Magnetization steps of spins 1 on a 9-site fragment of the triangular lattice

All 9 sites have spin s = 1. H = Σ J Sᵢ·Sⱼ over 10 bonds:
J = 1 on 1–2, 1–3, 2–3, 2–4, 4–5, 5–6, 6–7, 7–8, 7–9, 8–9
Bound the lowest energy E(S) of each total spin. With M the total Sᶻ, which M are provably the ground state's in H − hM?

Bounds on E(S) are rounded outwards (lower ones down, upper ones up), and the largest ε is rounded up. Gaps, steps and percentages come from the printed numbers.

The polarized state has E(9) = 10×1 = 10. A magnon Σ uᵢS⁻ᵢ lowers this by ε if εuᵢ = Σⱼ J sⱼ(uᵢ − uⱼ). Here Σⱼ J sⱼ is 2 on {1,3,4,5,6,8,9} and 3 on {2,7}, which leads to ε(ε − 3)³(ε² − 5ε + 3)(ε³ − 6ε² + 8ε − 1) = 0. The largest ε is the top root of ε² − 5ε + 3, just under 4.3028. With each spin split into 2s spins 1/2, magnons are bosons whose hard cores and SᶻSᶻ repulsion (J > 0) only raise the energy, so E(9 − k) ≥ 10 − 4.3028k, and ε is the saturation field.

For S = 2, split H − M into solvable pieces, whose minima add up to a lower bound. S(A) sums the spins on the sites A, and a ⊗ b → c gives the sizes of two spins and of their sum. M′ is a piece's own M:
  0.5 S₂·S₄ is least at 1 ⊗ 1 → 0: 0.5×(−2) = −1; likewise S₆·S₇
  0.5 S₄·S(2,5) is least at 1 ⊗ 2 → 1: 0.5×(−3) = −1.5; likewise S₆·S(5,7)
  0.5 S₅·S(4,6) − M′ is least at 1 ⊗ 2 → 1: 0.5×(−3) − 1×1 = −2.5
  0.5 S(1,2,3)² − M′ is least at spin 0: 0.5×0 − 1×0 = 0; likewise S(7,8,9)²
Bonds in several pieces get their full J: 2×0.5 = 1 on 2–4, 4–5 (and bonds equivalent by symmetry). The pieces' fields total 1 on every site. Subtract the squares' s(s+1) terms, 6. The sum is −2×1 − 2×1.5 − 2.5 − 6 = −13.5, so at M = S, E(S) ≥ −13.5 + S.

A moment bound minimizes ⟨H⟩ requiring only ⟨O†O⟩ ≥ 0 for spin polynomials O of a given degree (at degree 3, scalars and vectors on connected sites), and that S² acts as S(S+1) in the moments used. From degree 2 it also uses two facts about a sector's lowest state: ⟨[H, Sᵢ·Sⱼ×Sₖ]⟩ = 0, and ⟨[O, [H, O]]⟩ ≥ 0 for O = Σ c Sᵢ·Sⱼ. At S = 2 the sizes are 13 (<0.1 s), 181 (0.1 s) and 367 (0.2 s) moments. Certified bounds on E(S), with the pieces retuned for each S:
S | multiplets | magnons ≥ | pieces ≥ | degree 1 ≥ | degree 2 ≥ | degree 3 ≥ | trial ≤
8 | 8 | 5.697 | 5.333 | −0.960 | 5.454 | 5.693 | 5.698
7 | 36 | 1.394 | 0.666 | −4.488 | 1.445 | 1.568 | 1.583
6 | 111 | −2.909 | −3.167 | −7.456 | −2.026 | −1.807 | −1.742
5 | 258 | −7.212 | −6.500 | −9.847 | −4.948 | −4.787 | −4.747
4 | 468 | −11.514 | −9.000 | −11.663 | −7.224 | −7.103 | −7.063
3 | 672 | −15.817 | −10.500 | −12.950 | −8.827 | −8.698 | −8.670
2 | 750 | −20.120 | −11.500 | −13.733 | −9.999 | −9.783 | −9.643
1 | 603 | −24.423 | −12.000 | −14.001 | −10.708 | −10.648 | −10.634
0 | 232 | −28.726 | −12.000 | −13.501 | −10.859 | −10.435 | −10.370

Relative to the spectrum's width, about 10 + 10.634 = 20.634, the worst gaps to the trial energies are 89% for magnons (at S = 0), 9.4% for pieces (at S = 4), 32% for degree 1 (at S = 8), 2.4% for degree 2 (at S = 0) and 0.68% for degree 3 (at S = 2).

M = S is lowest wherever its trial energy − hS is below the lower bound − hS′ of every other spin S′. That proves these steps below saturation:
  M = 1 between h = 0 and −9.783 + 10.634 = 0.851
  M = 3 between h = −8.67 + 9.783 = 1.113 and −7.103 + 8.67 = 1.567
  M = 4 between h = −7.063 + 8.698 = 1.635 and −4.787 + 7.063 = 2.276
  M = 5 between h = −4.747 + 7.103 = 2.356 and −1.807 + 4.747 = 2.94
  M = 6 between h = −1.742 + 4.787 = 3.045 and 1.568 + 1.742 = 3.31
  M = 7 between h = 1.583 + 1.807 = 3.39 and 5.697 − 1.583 = 4.114
  M = 8 between h = 5.698 − 1.568 = 4.13 and 10 − 5.698 = 4.302
The widest of these, at 1/9 of the full M, spans 20% of the saturation field. With the upper and lower bounds swapped, the same test shows that S = 0 is never lowest at any h ≥ 0. The table leaves M = 2 undecided.